A moment hierarchy for spins 1 on a polyhedron of 6 triangles, 6 pentagons and 6 hexagons

All 26 sites have spin s = 1. H = Σ J Sᵢ·Sⱼ over 42 bonds:
J = 1 on the path 1–2–…–26, 1–18, 1–19, 2–7, 3–20, 4–23, 5–26, 6–26, 8–17, 9–26, 10–26, 11–16, 12–25, 13–22, 14–19, 15–19, 19–21, 24–26
It has 2.5×10¹² states and 12 site symmetries. Enclose its ground-state energy E₀.

Bounds are rounded outwards (lower ones down, upper ones up). Gaps and percentages come from the printed bounds.

Luttinger–Tisza. As a matrix, J + diag(μ) ⪰ 0 for μ = 2.07 on {1,5,6,9,10,14,15,18,20,21,24,25}, 2.94 on {2,3,4,7,8,11,12,13,16,17,22,23} and 2.2 on {19,26}. Then H + ½Σ μSᵢ² is a sum of squares, and E₀ ≥ −½Σ μ s(s+1) = −½(12×2.07×2 + 12×2.94×2 + 2×2.2×2) ≥ −64.520. With s² instead, unentangled states have ⟨H⟩ ≥ −32.260.

Or split H into solvable pieces and their symmetry images, and add up the minima. S(A) sums the spins on the sites A:
  0.5 S(1,18,19)² ≥ 0; likewise S(5,6,26)², S(9,10,26)², S(14,15,19)², S(19,20,21)² and S(24,25,26)²
  0.5 S₂·S(1,3) ≥ −0.5×1×(2 + 1) = −1.5 [12 images]
  0.5 S₂·S(1,7) ≥ −0.5×1×(2 + 1) = −1.5 [12 images]
Pairs in several pieces get their full J: 2×0.5 = 1 on 1–2, 2–3, 2–7 (and pairs equivalent by symmetry). Subtract the squares' s(s+1) terms, 9×2 = 18. So E₀ ≥ −12×1.5 − 12×1.5 − 18 = −54. Luttinger–Tisza's optimum would make 0.5 S₂·S(1,7) ≈ −1.97, below its minimum.

Singlets on 1–2, 3–4, 5–26, 6–7, 8–17, 9–10, 11–16, 12–25, 13–22, 14–15, 18–19, 20–21, 23–24 give E₀ ≤ −13×2 = −26.

Matrix-product states of spin 0 keeping 10, 30, 100 and 300 multiplets (60 s) certify E₀ ≤ −40.038, −41.439, −41.828 and −41.889. From below, minimize ⟨H⟩ over moments that obey ⟨O†O⟩ ≥ 0 for O in a growing span of operators, and two commutator conditions that any ground state meets. Quadratics are Sᵢ·Sⱼ, Sᵢ×Sⱼ and the symmetric traceless tensors SᵢᵃSⱼᵇ (also with i = j). Gaps are relative to the best trial energy, −41.889:
  the identity and the 26 spins, which is Luttinger–Tisza with the best μ (35 moments, <0.1 s): E₀ ≥ −64.452, gap 54%
  + quadratics on the 42 bonds (389 moments, 0.2 s): E₀ ≥ −44.330, gap 5.8%
  + quadratics on 126 pairs within distance 2 (1949 moments, 7 s): E₀ ≥ −43.660, gap 4.2%
  + ⟨[H, Sᵢ·Sⱼ×Sₖ]⟩ = 0 on connected sites (1949 moments, 7 s): E₀ ≥ −43.644, gap 4.2%
  + ⟨[O†, [H, O]]⟩ ≥ 0 on bonds (1949 moments, 8 s): E₀ ≥ −43.591, gap 4.1%
So −1.6766 ≤ E₀/26 ≤ −1.6111. Entanglement gains at least −32.26 + 41.889 = 9.629, and the enclosure's width, 1.702, is 18% of that.

The quadratics gain 20.792 in reaching −43.660. That bound falls to −45.290 (8% of the gain lost) without Sᵢ·Sⱼ, falls to −53.927 (49% of the gain lost) without Sᵢ×Sⱼ and falls to −43.665 (under 1% of the gain lost) without the tensors.

Uncertified mean ⟨Sᵢ·Sⱼ⟩ in the last relaxation (trial state in brackets), for 96 of the 325 pairs:
  distance 1: −1.325 (−1.290) on 12 pairs like 1–2, −1.104 (−1.098) on 6 pairs like 1–18, −0.566 (−0.480) on 12 pairs like 1–19, −1.158 (−1.157) on 6 pairs like 2–3, −1.222 (−1.187) on 6 pairs like 2–7
  distance 2: 0.678 (0.736) on 12 pairs like 1–3, 0.823 (0.797) on 12 pairs like 1–7
  distance 3: −0.661 (−0.689) on 12 pairs like 1–4
  distance 4: 0.593 (0.618) on 12 pairs like 1–5
  distance 5: −0.734 (−0.664) on 6 pairs like 1–10
The pieces' gap of 29% arises as the trial state's unrounded correlations give 0.5 S(1,18,19)² ≈ 0.94 against 0, 0.5 S₂·S(1,3) ≈ −1.22 against −1.5 and 0.5 S₂·S(1,7) ≈ −1.24 against −1.5.

With ⟨H⟩ at most the trial energy, quadratics and commutators certify that in any ground state ⟨Sᵢ·Sⱼ⟩, averaged over the 12 pairs like 1–19, is in [−0.806, −0.247], out of [−2, 1]. Likewise S(S+1) ≤ 27.6, so the total spin is at most 4.